Exactly solvable pieces for the spin-3/2 Heisenberg model on an eight-coordinated hexagonal net, J = (1, −3/4)

Spins 3/2 sit on an infinite eight-coordinated hexagonal net. Its 3D cell has three sites (A1 to A3), and A2(1,0,0) is A2 shifted by (1,0,0) cells. Each cell's twelve bonds form two symmetry classes:
class 1, J₁ = 1: A1–A2, A1–A2(1,0,0), A1–A3, A1–A3(0,−1,0), A2–A3, A2–A3(−1,−1,0) (making sheets)
class 2, J₂ = −3/4: A1–A2(1,1,1), A1–A2(1,1,−1), A1–A3(1,0,1), A1–A3(1,0,−1), A2–A3(0,−1,1), A2–A3(0,−1,−1) (making one-dimensional strands)
H = Σ J Sᵢ·Sⱼ counts each bond once, with ħ = 1. Bound the ground-state energy per site, e.

Decimal bounds are rounded outwards (lower ones down, upper ones up). Gaps and percentages come from the printed numbers.

Let cₖ be the mean of ⟨S·S⟩ over class k. The classes have 2 and 2 bonds per site, so e = 2c₁ − (3/2)c₂. An operator inequality on a small piece, averaged over its symmetry copies, constrains c₁ and c₂ in any state. Minimizing e under such constraints gives a lower bound. A piece's sites are numbered as listed, and a sum of spins shares its letter with its quantum number.

Single bonds allow −15/4 ≤ c₁, c₂ ≤ 9/4, so e ≥ −87/8, with the optimum c = (−15/4, 9/4).

Stars.
(a) On the four-arm star {A1, A2, A3, A2(1,0,0), A3(0,−1,0)}, K = S₂+S₃+S₄+S₅ and T = S₁+K give S₁·K = (1/2)T(T+1) − (1/2)K(K+1) − 15/8, with minimum −21/2 at (K, T) = (6, 9/2) (next −9 at (5, 7/2), then −15/2 at (4, 5/2)). Its four bonds of class 1 give 4c₁ ≥ −21/2, which the last optimum's −15 violates.
By c₂ ≤ 9/4 and (a), e = (3/2)(−c₂) + (1/2)(4c₁) ≥ −27/8 − 21/4 = −69/8, now at c = (−21/8, 9/4).

Simplices.
(b) On the triangle {A1, A2, A3}, T = S₁+S₂+S₃ gives S₁·S₂ + S₁·S₃ + S₂·S₃ = (1/2)T(T+1) − 45/8, with minimum −21/4 at T = 1/2 (next −15/4 at 3/2, then −5/4 at 5/2). Its three bonds of class 1 give 3c₁ ≥ −21/4, which the last optimum's −63/8 violates.
By c₂ ≤ 9/4 and (b), e = (3/2)(−c₂) + (2/3)(3c₁) ≥ −27/8 − 7/2 = −55/8, now at c = (−7/4, 9/4).

Complete multipartite pieces gain nothing, as c = (−7/4, 9/4) still satisfies all 3 inequalities kept for these pieces, which aren't listed here.

Pieces with weighted inner bonds.
(c) On the bow tie {A1, A2, A3, A2(1,0,0), A3(0,−1,0)}, K = S₂+S₃, L = S₄+S₅, M = K+L and T = S₁+M give 4S₁·M + 3S₄·S₅ + 3S₂·S₃ = 2T(T+1) − 2M(M+1) + (3/2)L(L+1) + (3/2)K(K+1) − 30, with minimum −69/2 at (K, L, M, T) = (1, 1, 2, 1/2), (1, 2, 3, 3/2) and (2, 2, 4, 5/2) (next −63/2), up to swapping like groups of sites. Its six bonds of class 1, counted with their weights, give 22c₁ ≥ −69/2, which the last optimum's −77/2 violates.
By c₂ ≤ 9/4 and (c), e = (3/2)(−c₂) + (1/11)(22c₁) ≥ −27/8 − 69/22 = −573/88, now at c = (−69/44, 9/4).

Trial states give upper bounds.
Point the spins in a plane, with A1 at 0°, A2 at 120°, A3 at 240°, and turn them by 120°, 120° and 0° per cell along the three axes. Then c₁ = (9/4)cos 120° and c₂ = (9/4)cos 0°, so e ≤ −45/8 = −5.625.
Put A2 down and A1 and A3 up, reversing with each step along the second axis. Then 4 of 6 and 0 of 6 bonds are antiparallel, so c = (−3/4, 9/4) and e ≤ −39/8 = −4.875.
On each antiparallel bond, with i up and j down, now apply exp(−2iθ SˣᵢSʸⱼ), and write s = sin θ, u = cos θ. These gates commute, and a partner of spin S shortens a site's mean spin by u^(2S). Summing 2S over a site's partners gives m = 9 (A1, A2) and 6 (A3). With g = uᵐ⁻¹, a gated bond's ⟨S·S⟩ is multiplied by gᵢgⱼ + s(gᵢ + gⱼ), and any other's by u^(2S) for each partner that its ends don't share:
  c₁ = (3/4)u⁹ − (3/4)u¹³ − (3/4)u¹⁶ − (3/4)su⁵ − (9/4)su⁸
  c₂ = (3/2)u¹⁵ + (3/4)u¹⁸
At s = 0.07, c ≈ (−0.92022, 2.16331) and e ≤ −5.0854.

Each row keeps the pieces above it, except in the last column. Gaps run from the exact fractions above to the −45/8 of the coplanar state, relative to its magnitude.
pieces added | inequalities kept for these pieces (the strongest for each left side) | e ≥ | gap | e ≥ from these and single bonds
single bonds | 4 | −10.8750 | 93% | −10.8750
stars | 7 | −8.6250 | 53% | −8.6250
simplices | 1 | −6.8750 | 22% | −6.8750
complete multipartite pieces | 3 | −6.8750 | 22% | −10.8750
pieces with weighted inner bonds | 18 | −6.5114 | 16% | −6.5114
Of the inequalities kept in all rows together, 26 aren't printed above, as no bound in the table needs them.

So −6.5114 ≤ e ≤ −5.6250. The coplanar state, with c = (−9/8, 9/4), leaves slack 0 in c₂ ≤ 9/4 and 39/4 in (c). Multiplied by 3/2 and 1/11, that is 0% and 100% of the gap of 39/44. With e ≤ −45/8, the inequalities above force −1.569 ≤ c₁ ≤ −1.125; c₂ ≥ 1.659.